Electrons at fillings 2/9, 2/5 and 3/5 of the n = 1 Landau level, near a stronger dielectric

Spin-polarized electrons on the infinite plane are confined to the n = 1 Landau level, with ν particles per flux quantum. Lengths are in magnetic lengths ℓ, and energies in e²/ℓ. A half-space with 3 times the host's permittivity begins at distance 3, which gives each unit charge an image −0.5. The pair potential is v(r) = 1/r − 0.5/√(r² + 36), with transform v̂(k) = 2π(1 − 0.5 exp(−6k))/k. The level's form factor is F = 1 − (1/2)x, with x = k². We bound ε, the least interaction energy per particle less the uniform mean field, in this projected model.

Bounds are rounded outwards: lower ones and their terms down, and upper ones (the trial states' energies) up. Gaps and percentages come from the printed numbers.

The guiding centres Rⱼ have a structure factor s = ⟨|Σⱼ exp(ik·Rⱼ)|²⟩/N ≥ 0, averaged over angles and without the mean density's peak. Write x = k² and [f] = ∫s f exp(−x/2) dx. A particle has on average aₘ = 2ν − 2(−1)ᵐ + [Lₘ] ≥ 0 partners of relative angular momentum m, with Laguerre's Lₘ(x). The statistics make aₘ = 0 for even m. Pairs of holes can't be negative in number either, so aₘ ≥ 8 − 4/ν for odd m. With U = (1 − (1/2)x)² v̂/(4π), ε = ε₀ + [U]/2, where ε₀ = −½∫U exp(−x/2) dx = −0.43126, rounded down. Since s ≥ 0, any W ≤ U has [W] ≤ [U]. A certificate is a W whose moment the constraints bound from below. Interval arithmetic proves each inequality for all x > 0.

Those are the pair constraints. For three-fermion operators O, ⟨O†O + OO†⟩ ≥ 0 gives matrix conditions on the same unknowns. T2 is for a pair with odd m and a hole with angular momentum j about it, up to some m + j. Its diagonal is aₘ/4 + [ψ] ≥ 1, where ψ = 2(i!/(i + l)!) xˡ Lᵢ⁽ˡ⁾(x)² exp(−x/2), i = min(m, j) and l = |m − j|. T1 is for three particles, up to some total angular momentum, and starts with 3a₁ + a₃ ≥ 16 − 16/(3ν).

ν = 2/9.
W = 0.142L₀ + 0.027L₁ + 0.11L₂ + 0.019L₃ = 0.298 − 0.304x + 0.167x²/2 − 0.019x³/6 ≤ U

x | 0.5 | 1 | 1.9 | 4 | 7.7 | 10 | 15
U | 0.3949 | 0.1248 | 0.0009 | 0.2500 | 1.464 | 2.530 | 5.454
W | 0.1665 | 0.0743 | 0.0001 | 0.2153 | 1.462 | 2.441 | 3.838

So [W] = 0.412 − 0.596ν + 0.027a₁ + 0.019a₃, and ε ≥ −0.43126 + 0.13977 = −0.29149.

ν = 2/5. Use T2 for m = 1 and j = 2, with ψ = x(2 − x)² exp(−x/2). The optimum with pair constraints alone violates it, with a₁/4 + [ψ] = 0.705.
W = 0.1L₀ + 0.011L₁ + 0.087L₂ + 0.007L₃ + 0.032ψ = 0.205 − 0.206x + 0.108x²/2 − 0.007x³/6 + 0.032ψ ≤ U

x | 0.5 | 1 | 1.9 | 4 | 6.4 | 12.4
U | 0.3949 | 0.1248 | 0.0009 | 0.2500 | 0.9566 | 3.839
W | 0.1434 | 0.0712 | 0.0008 | 0.2396 | 0.9542 | 3.816

So [W] ≥ 0.20866 + 0.006a₃ + 0.032(a₁/4 + [ψ] − 1) + 0.001(3a₁ + a₃ − 8/3), and ε ≥ −0.43126 + 0.10433 = −0.32693.

ν = 3/5. Use T2 for m = 1 and j = 2, with ψ = x(2 − x)² exp(−x/2). The optimum with pair constraints alone violates it, with a₁/4 + [ψ] = 0.804.
W = 0.1L₀ + 0.011L₁ + 0.087L₂ + 0.007L₃ + 0.032ψ = 0.205 − 0.206x + 0.108x²/2 − 0.007x³/6 + 0.032ψ ≤ U

x | 0.5 | 1 | 1.9 | 4 | 6.4 | 12.4
U | 0.3949 | 0.1248 | 0.0009 | 0.2500 | 0.9566 | 3.839
W | 0.1434 | 0.0712 | 0.0008 | 0.2396 | 0.9542 | 3.816

So [W] ≥ 0.13911 + 0.006(a₃ − 4/3) + 0.032(a₁/4 + [ψ] − 1) + 0.001(3a₁ + a₃ − 64/9), and ε ≥ −0.43126 + 0.06955 = −0.36171.

Upper bounds come from Hartree–Fock states. Uniform occupation gives νε₀, and each density wave adds its direct energy less its exchange.

State | ν = 2/9 | ν = 2/5 | ν = 3/5
uniform occupation | −0.0958 | −0.1725 | −0.2587
stripes | −0.2282 (period 5.3) | −0.2863 (period 5) | −0.3346 (period 5)
triangular Wigner crystal | −0.2577 | −0.2883 | −0.3359 (of holes)
triangular crystal of 2-particle bubbles | −0.2166 | −0.2942 | −0.3399 (of holes)
triangular crystal of 3-particle bubbles | – | −0.2766 | −0.3281 (of holes)

Optimized lower bounds follow, first from the pair constraints up to a given m, and last with one group of them left out.

Constraints | ν = 2/9 | ν = 2/5 | ν = 3/5 | Time
s ≥ 0 alone | −0.4313 | −0.4313 | −0.4313 | –
m ≤ 1 | −0.4313 | −0.4313 | −0.4313 | 0.04 s
m ≤ 3 | −0.2909 | −0.3313 | −0.3646 | 0.05 s
m ≤ 5 | −0.2817 | −0.3311 | −0.3645 | 0.09 s
m ≤ 7 | −0.2811 | −0.3308 | −0.3643 | 0.07 s
m ≤ 11 | −0.2808 | −0.3305 | −0.3641 | 0.09 s
m ≤ 15 | −0.2805 | −0.3304 | −0.3640 | 0.1 s
m ≤ 19 | −0.2804 | −0.3304 | −0.3640 | 0.2 s
pairs and T1 to 15 | −0.2804 | −0.3275 | −0.3621 | 0.3 s
pairs and T2 to 4 | −0.2804 | −0.3262 | −0.3613 | 0.2 s
pairs and T2 to 10 | −0.2794 | −0.3195 | −0.3567 | 0.7 s
pairs and T1 to 15 and T2 to 16 | −0.2764 | −0.3166 | −0.3548 | 1.2 s
m ≤ 19 without the statistics' zeros | −0.2807 | −0.3308 | −0.3643 | –
m ≤ 19 without aₘ ≥ 0 | −0.3074 | −0.3357 | −0.3640 | –
m ≤ 19 without hole pairs | – | – | −0.3674 | –

With gaps relative to the best trial state's gain over uniform occupation:
At ν = 2/9, −0.2764 ≤ ε ≤ −0.2577 (12%); T1 and T2 close 18% of the gap that pairs leave.
At ν = 2/5, −0.3166 ≤ ε ≤ −0.2942 (18%); T1 and T2 close 38% of the gap that pairs leave.
At ν = 3/5, −0.3548 ≤ ε ≤ −0.3399 (18%); T1 and T2 close 38% of the gap that pairs leave.

The first amplitudes at the relaxations' optima are uncertified, and 0 means under 0.0005.

m | 1 | 3 | 5 | 7
pseudopotential Vₘ | 0.342 | 0.247 | 0.168 | 0.133
ν = 2/9: aₘ with pair constraints | 0 | 0 | 0 | 3.39
with T1 and T2 | 0 | 0 | 1.14 | 0.93
in the best trial state | 0.03 | 0.31 | 1.03 | 1.64
ν = 2/5: aₘ with pair constraints | 0.64 | 0 | 5.15 | 1.72
with T1 and T2 | 1.02 | 0.25 | 2.98 | 1.78
in the best trial state | 1.14 | 0.86 | 1.68 | 2.07
ν = 3/5: aₘ with pair constraints | 1.76 | 1.33 | 4.77 | 2.48
with T1 and T2 | 2.01 | 1.50 | 3.32 | 2.52
in the best trial state | 2.09 | 1.91 | 2.45 | 2.71